Ground state of 26 particles with the Yukawa repulsion exp(−r)/r on a prolate spheroid

26 identical classical particles lie on the spheroid ρ² + (z/3)² = 1 (ρ is the distance from the z axis). Each of the 325 pairs adds v = exp(−r)/r, with r the straight-line distance. Enclose the lowest energy E₀ over all configurations.

Bounds are rounded outwards (lower ones down, upper ones up). Gaps come from the printed bounds.

The tangent in r² at r = 4.33 gives v ≥ 0.011145 − 0.00043226r² (rounded outwards). All points lie in a ball of squared radius 9, so Σ_pairs r² ≤ 6084, and E₀ ≥ 0.9. A regular 26-gon at ρ = 1 has the distances 0.241, 0.479, 0.709, 0.929, 1.136, 1.326, 1.497, 1.646, 1.771, 1.87, 1.942, 1.985, 2. Unrounded, they give v = 3.26, 1.29, 0.694, 0.425, 0.283, 0.200, 0.149, 0.117, 0.0961, 0.0824, 0.0739, 0.0692, 0.0677, so E₀ ≤ 177.

The best of 600 numerical descents (point group D3d), with its particles grouped by place on the meridian, and with distances and energies from the unrounded positions:
particles | ρ | z | azimuths φ (°) | nearest r | Σv within
1 | 0 | 3 | – | 0.892 | 0
3 | 0.618 | 2.357 | 0 120 240 | 0.892 | 0.960
3 | 0.849 | 1.585 | 60 180 300 | 1.084 | 0.469
3 | 0.949 | 0.945 | 0 120 240 | 1.107 | 0.353
3 | 0.995 | 0.307 | 60 180 300 | 1.164 | 0.311
3 | 0.995 | −0.307 | 0 120 240 | 1.164 | 0.311
3 | 0.949 | −0.945 | 60 180 300 | 1.107 | 0.353
3 | 0.849 | −1.585 | 0 120 240 | 1.084 | 0.469
3 | 0.618 | −2.357 | 60 180 300 | 0.892 | 0.960
1 | 0 | −3 | – | 0.892 | 0
Pairs between rows add 26.854. The total, verified and rounded up, gives E₀ ≤ 31.04.

Let K(x, x′) = Σ_m K_m(s, s′) cos m(φ − φ′), s being the place on the meridian. If each K_m is a positive semidefinite form in a few functions of s, then Σ_ij K, with i = j included, is a sum of squares. Subtracting it and sharing the one-body terms among the pairs gives E₀ ≥ 325 min [v − 2K(x, x′) + W(x) + W(x′)] with W = −K(x, x)/25. With functions adapted to the trial configuration above, a semidefinite program picks K at sampled positions, and the minimum is then bounded rigorously on small cells that cover all positions. Its dual, the relaxed optimum, is a pair distribution that no configuration need have. The table gives its (uncertified) particle count and mean z in zones cut midway between the rows above. Gaps are relative to 26a|v′(a)| = 17.0, with a = 1.08 the median nearest distance.
functions for m = 0, 1, … | relaxed optimum | lower bound | gap | seconds
7 3 1 | 1.5 at 2.85, 3.02 at 2.39, 1.17 at 1.65, 6.53 at 0.84, 0.91 at 0.36, 0.68 at −0.39, 7.08 at −0.89, 0.6 at −1.88, 3.63 at −2.47, 0.88 at −2.91 | 23.02 | 47% | 6.1
9 6 3 1 | 1.74 at 2.95, 1.48 at 2.13, 3.43 at 1.87, 3.65 at 0.79, 2.69 at 0.49, 2.73 at −0.48, 3.63 at −0.79, 3.46 at −1.87, 1.46 at −2.14, 1.73 at −2.95 | 28.12 | 17% | 6.7
12 9 7 5 3 | 1.38 at 2.99, 3.61 at 2.17, 1.14 at 1.6, 3.98 at 1.03, 2.9 at 0.27, 2.92 at −0.28, 3.89 at −1.03, 1.23 at −1.6, 3.57 at −2.17, 1.38 at −2.99 | 30.62 | 2.5% | 13
13 12 12 11 8 6 3 | 1.13 at 3, 3.13 at 2.3, 2.77 at 1.54, 3.02 at 0.95, 2.97 at 0.3, 2.94 at −0.3, 3.07 at −0.96, 2.7 at −1.55, 3.15 at −2.3, 1.12 at −3 | 30.87 | 1.0% | 23
13 12 12 12 11 8 6 3 | 1.13 at 3, 3.11 at 2.3, 2.69 at 1.56, 3.1 at 0.97, 3.01 at 0.29, 2.97 at −0.3, 3.07 at −0.97, 2.7 at −1.56, 3.1 at −2.3, 1.12 at −3 | 30.87 | 1.0% | 25

Of the best kernel's gap of 0.17 (with shares from unrounded values), 13% is the trial's Σ_ij K, led by m = 0 (8%) and m = 3 (4%). Passing from sampled positions to whole cells loses 49%, and the rest is pairs above the minimum.

The number n of particles with |z| < 3 cos(3π/8) ≈ 1.148 is 12 in the trial and 10.98 in the best kernel's relaxed optimum. Adding up the table's zones by their means would give 12.15, but the cut runs through a zone. Once n is fixed, pairs with two, one or no particles there can have separate minima. For n = 12 a new kernel gives 66 × 0.09503 + 168 × 0.095012 + 91 × 0.095013 ≥ 30.88. One more kernel is made for n = 0 to 11 together and one for n = 13 to 26 together (35 s in all), and each n takes the best bound from any kernel, the earlier ones included:
n | E, at least
0 to 3 | 30.89
4 to 15 | 30.88
16 to 17 | 30.89
18 to 21 | 30.90
22 to 26 | 30.91
No value of n is ruled out. In all, 30.88 ≤ E₀ ≤ 31.04, a gap of 0.94% against the tangent's 177%.